The low levels of Be₃Li₂H₂¹⁹⁺ as a piece of the triangular lattice

Nuclei 1–7, of charges 1, 3, 4, 4, 3, 4, 1, are fixed in the xy plane at (0,2), (2,0), (2,2), (3,1), (4,0), (4,2) and (6,2), with x in units of 0.4 and y in units of 0.4√3. An electron in ℝ³, at distances r₁, …, r₇ from them, has H = −½Δ − 1/r₁ − 3/r₂ − 4/r₃ − 4/r₄ − 3/r₅ − 4/r₆ − 1/r₇ in atomic units. Which levels lie below −16.245, and in what order?

Bounds are rounded outwards (lower ones down, upper ones up). Gaps come from the printed bounds.

The point group C₂v makes the sites within {1,7}, {2,5} and {3,6} equivalent. Its 4 symmetry sectors are named here by a function that belongs to each, about the centroid, (s) being the invariant one. The second level of (s) is called 2(s). One s orbital on each of the 7 sites spans 4×(s) and 3×(x), and the 21 p orbitals span 7×(s), 7×(x), 4×(z) and 3×(xz).

The table gives the distances Rᵢⱼ and, from their unrounded values, the potential of the other charges Zⱼ and ⟨H⟩ (rounded up) in each nucleus's own 1s orbital.
site | to 1 | to 2 | to 3 | to 4 | to 5 | to 6 | to 7 | Σ Zⱼ/Rᵢⱼ | 1s energy
1 | 0 | 1.6 | 0.8 | 1.39 | 2.12 | 1.6 | 2.4 | 14.1 | −11.8
2 | 1.6 | 0 | 1.39 | 0.8 | 0.8 | 1.6 | 2.12 | 15.2 | −19.4
3 | 0.8 | 1.39 | 0 | 0.8 | 1.6 | 0.8 | 1.6 | 15.9 | −23.8
4 | 1.39 | 0.8 | 0.8 | 0 | 0.8 | 0.8 | 1.39 | 18.9 | −26.8

By Birman–Schwinger, the levels below −(5.7)²/2 are as many as the eigenvalues above 5.7 of Σ ZᵢPᵢₙ/n, where Zᵢ is site i's charge and Pᵢₙ projects on its shell n of Sturmians (hydrogen orbitals with exponent 5.7) in the inner product of −½Δ + 16.245. Past shell N, replacing 1/n by 0 can only lower that count, and by 1/(N+1) only raise it. The larger count is finite once 20/(N+1) < 5.7, from N = 3 on. Interval arithmetic gives these numbers of levels in each sector, and of states in all:
N | (s) | (x) | (z) | others | states | time
2 | ≥0 | ≥0 | ≥0 | ≥0 | ≥0 | 6 ms
3 | 1–10 | 0–7 | 0–3 | 0–2 | 1–22 | 30 ms
4 | 2–5 | 1–3 | 0–1 | 0 | 3–9 | 40 ms
6 | 3 | 1–2 | 1 | 0 | 5–6 | 90 ms
8 | 3 | 2 | 1 | 0 | 6 | 0.3 s
So exactly 6 states, not counting spin, lie below −16.245.

Moving the exponent from 5.7 until a count changes encloses each level E.
level | N=4 (0.2 s) | N=8 (0.7 s) | N=11 (3.8 s) | functions | last gap/(−E)
1(s) | [−29.8, −23.4] | [−27.80, −27.26] | [−27.67, −27.45] | 1019 | 0.8%
2(s) | [−27.6, −18.2] | [−24.29, −23.38] | [−24.08, −23.73] | 1019 | 1%
3(s) | [−23.3, −13.2] | [−20.09, −19.21] | [−19.91, −19.61] | 1019 | 2%
1(x) | [−27.0, −16.9] | [−22.8, −21.4] | [−22.46, −21.99] | 983 | 2%
2(x) | [−21.7, −12.4] | [−18.32, −17.47] | [−18.15, −17.89] | 983 | 1%
1(z) | [−18.2, −14.0] | [−17.36, −17.23] | [−17.340, −17.319] | 785 | 0.1%
Of 11 pairs of levels in different sectors, these columns order 2, 11 and 11. N = 11 proves 1(s) < 2(s) < 1(x) < 3(s) < 2(x) < 1(z).

The first excitation, to 2(s), costs between 3.37 and 3.94.

With all lengths times 0.5, N = 11 gives 1(s) in [−45.768, −45.683], 2(s) in [−35.47, −35.34], 1(x) in [−31.18, −31.05], 3(s) in [−25.23, −25.09], 2(x) in [−23.36, −23.20] and 1(z) in [−25.9682, −25.9586]. So on the way 3(s) crosses 1(z) and 2(x) crosses 1(z).